A moment bootstrap for the Hubbard model of polythienoacene

An infinite chain of C2S units is modelled by one π orbital on each of the sites A, B (carbon); C (sulfur). Each cell's bonds, with the far end's cell offset in brackets, are of three types:
  α: A–B, with t = 2.6
  β: B–A(1), with t = 2.2
  γ: A–C, C–B(1), with t = 1.7
Coordination numbers are 3 for A and B, and 2 for C.

  H = −Σ_bonds t T_ij + Σ_sites (U/2) q_i²,

with T_ij = Σ_σ (c†_iσ c_jσ + h.c.) and q_i = n_i − Z_i. Here U = 5; Z = 1 on A and B; Z = 2 on C. Energies are in eV. There are n = 4/3 electrons per site, or 4 per cell, and e is the ground-state energy per site. Which families of operators raise the lower bound on e most?

Bounds on e are rounded outwards (lower ones down, upper ones up). Gaps and percentages come from the rounded bounds.

For any operators O_a, the matrix ⟨O_a† O_b⟩ is positive semidefinite. The expectation values (moments) of a ground state averaged over the symmetries of H obey this. So the least energy of all symmetric moments that do, and that have the given density, is a lower bound, which a sum of squares certifies. Sites are named by position, so B1 is site B of cell 1. The equations of motion
  [c↑(A1), H] = −2.2 c↑(B0) + 5(n↓(A1) − ½) c↑(A1) − 2.6 c↑(B1) − 1.7 c↑(C1),
  [c↑(C0), H] = −1.7 [c↑(A0) + c↑(B1)] − 5 c↑(C0) + 5(n↓(C0) − ½) c↑(C0)
suggest which O to try.

Positive density matrices on single bonds, kept throughout, give e ≥ −2.93132. At that optimum the amplitudes g = ⟨c†_i↑ c_j↑⟩ around site A have Σg² = 2 × 0.449² + 0.185² ≈ 0.437, above Pauli's limit ⟨n↑⟩(1 − ⟨n↑⟩) = 0.537 × 0.463 ≈ 0.249. Operators are taken from windows: those of radius 0 to 2, counted in bonds, around the sites A0 C0 hold 2, 5 and 10 sites. Taking as O every c_i and c†_i in the largest window gives −2.23217. That optimum has Σg² = 2 × 0.309² + 0.141² ≈ 0.211. The site is empty, spin up, spin down or doubly occupied with probabilities 0.049, 0.4175, 0.4175 and 0.116, for which Cauchy–Schwarz allows 0.4175(√0.049 + √0.116)² ≈ 0.132, so no state has these moments. Adding b_iσ = (2n_i,−σ − 1)c_iσ gives −1.84066. With windows of radius 0, 1 and 2 this bound is −2.93132, −1.96503 and −1.84066.

Upper bounds come from trial states. Uncorrelated sites, filled at random so as to minimize just the on-site terms, have energy 0. A Hartree–Fock state with no appreciable local spins and about equal densities on equivalent sites gives e ≤ −1.65207. Matrix-product states of bond dimension 16, 40 and 100 give e ≤ −1.74645, −1.75879 and −1.75927. A gap is the distance from a lower bound to −1.75927, relative to the energy 1.75927 gained over the uncorrelated sites.

Each round now tries every remaining family and keeps the best. One-site operators fill the window of radius 2, and the others that of radius 1, which has 4 bonds. Here a pair i, j is a bond; a triple i, j, k is any three connected sites; l is two bonds from i; ñ_i = n_i − 1; S is the spin. Adjoints and all spin components are included. The 3-site ρ is the density matrix of the sites A0 B0 A1, A0 B0 C0, B0 A1 C1 and A0 C0 B1. A ground state also has ⟨[H, O]⟩ = 0, which is tried for number-conserving O of low degree whose equation needs no new moments. Each entry is the rise of the rounded lower bound, in percent of the distance 0.08139 from −1.84066 to the upper bound, and 0 stands for anything under 0.05.
family | new moments at first | round 1 | round 2 | round 3 | round 4 | round 5 | round 6
{n_i, n_i², S_i, c†_i c_j} | 155 | 0.1 | 0 | 0 | 0.1 | 0 | 0
{c_i c_i, c_i c_j} | 49 | 0 | 0 | 0 | 0 | 0 | 0
ñ_i c_j | 110 | 5.9 | 3.1 | 1.4 | 1.5 | kept | kept
S_i c_j | 118 | 21.8 | kept | kept | kept | kept | kept
c†_i c_j c_j | 107 | 4.2 | 2.7 | 1.0 | 1.4 | 2.3 | kept
S_i S_j | 14 | 0 | 0 | 0 | 0 | 0 | 0
S_i b_j | 118 | 16.1 | 8.6 | kept | kept | kept | kept
ñ_i ñ_j c_k | 392 | 0 | 0 | 0 | 0.3 | 0.5 | 0.3
c_i c_j c_k | 75 | 0 | 0 | 0 | 0 | 0 | 0
S_i S_l | 27 | 0 | 0 | 0 | 0 | 0 | 0
3-site ρ | 269 | 7.5 | 2.0 | 1.9 | kept | kept | kept
⟨[H, O]⟩ = 0 | 0 | 3.9 | 1.3 | 1.1 | 1.0 | 1.0 | 3.1
Once c†_i c_j c_j is in, the gain from ⟨[H, O]⟩ = 0 grows from 1.0% to 3.1%. Most of what 3-site ρ offered in round 1 is also supplied by S_i c_j.

In the ladder each row adds to those above it. The last columns are some uncertified means at one optimum. Sums and limits use their unrounded values.
added | moments | largest matrix | seconds for this solve alone | lower bound | gap | q_i² on A and B | T_ij on α | T_ij on β | T_ij on γ | S_i·S_j on β | Σg² | its Cauchy–Schwarz limit
bonds only | 30 | 4 | <0.1 | −2.93132 | 67% | 0.392 | 1.796 | 1.796 | 0.740 | −0.401 | 0.437 | 0.236
c_i | 45 | 10 | <0.1 | −2.23217 | 27% | 0.165 | 1.235 | 1.235 | 0.565 | −0.577 | 0.211 | 0.132
b_i | 84 | 20 | 0.1 | −1.84066 | 4.6% | 0.332 | 1.294 | 0.995 | 0.602 | −0.329 | 0.189 | 0.218
S_i c_j | 202 | 28 | 0.2 | −1.82293 | 3.6% | 0.352 | 1.313 | 0.998 | 0.600 | −0.170 | 0.192 | 0.225
S_i b_j | 334 | 36 | 0.4 | −1.81592 | 3.2% | 0.358 | 1.318 | 0.998 | 0.597 | −0.170 | 0.193 | 0.227
3-site ρ | 533 | 36 | 0.9 | −1.81435 | 3.1% | 0.359 | 1.319 | 0.999 | 0.597 | −0.168 | 0.193 | 0.227
ñ_i c_j | 631 | 44 | 1 | −1.81309 | 3.1% | 0.360 | 1.319 | 1.000 | 0.597 | −0.167 | 0.193 | 0.228
c†_i c_j c_j | 745 | 52 | 1 | −1.81121 | 3.0% | 0.362 | 1.321 | 0.998 | 0.597 | −0.164 | 0.194 | 0.228
⟨[H, O]⟩ = 0 | 745 | 52 | 2 | −1.80865 | 2.8% | 0.369 | 1.325 | 1.007 | 0.593 | −0.162 | 0.195 | 0.230
all the others at once | 1379 | 64 | 5 | −1.80854 | 2.8% | 0.369 | 1.325 | 1.007 | 0.593 | −0.161 | 0.195 | 0.230
A spin with three neighbours has Σ_j S_i·S_j ≥ −1.25. In the row 'c_i', site A holds a spin with probability 0.835, which allows −1.044, yet the sum is −1.168. The later rows respect this to 0.01 at that site.

From the bound −1.80865 after round 6, leaving out c_i costs 0.18998; b_i costs 0.04831; S_i c_j costs 0.00947; ñ_i c_j costs 0.00367; c†_i c_j c_j costs 0.00362; ⟨[H, O]⟩ = 0 costs 0.00256; 3-site ρ costs 0.00137; S_i b_j costs 0.00109.

The gap 0.04927 of the best bound splits among the terms of H by the difference of their uncertified means:
term | coefficient per site | mean in the bound | in the best trial state | part of the gap
q_i² on A and B | 5/3 | 0.3688 | 0.3791 | 0.017
q_i² on C | 5/6 | 0.1626 | 0.1760 | 0.011
T_ij on α bonds | −13/15 | 1.3254 | 1.4113 | −0.074
T_ij on β bonds | −11/15 | 1.0066 | 0.8494 | 0.115
T_ij on γ bonds | −17/15 | 0.5927 | 0.6104 | −0.020

Result: −1.80854 ≤ e ≤ −1.75927 eV, a gap of 2.8%. The best mean-field energy found, −1.65207, is too high by 0.10720 to 0.15647.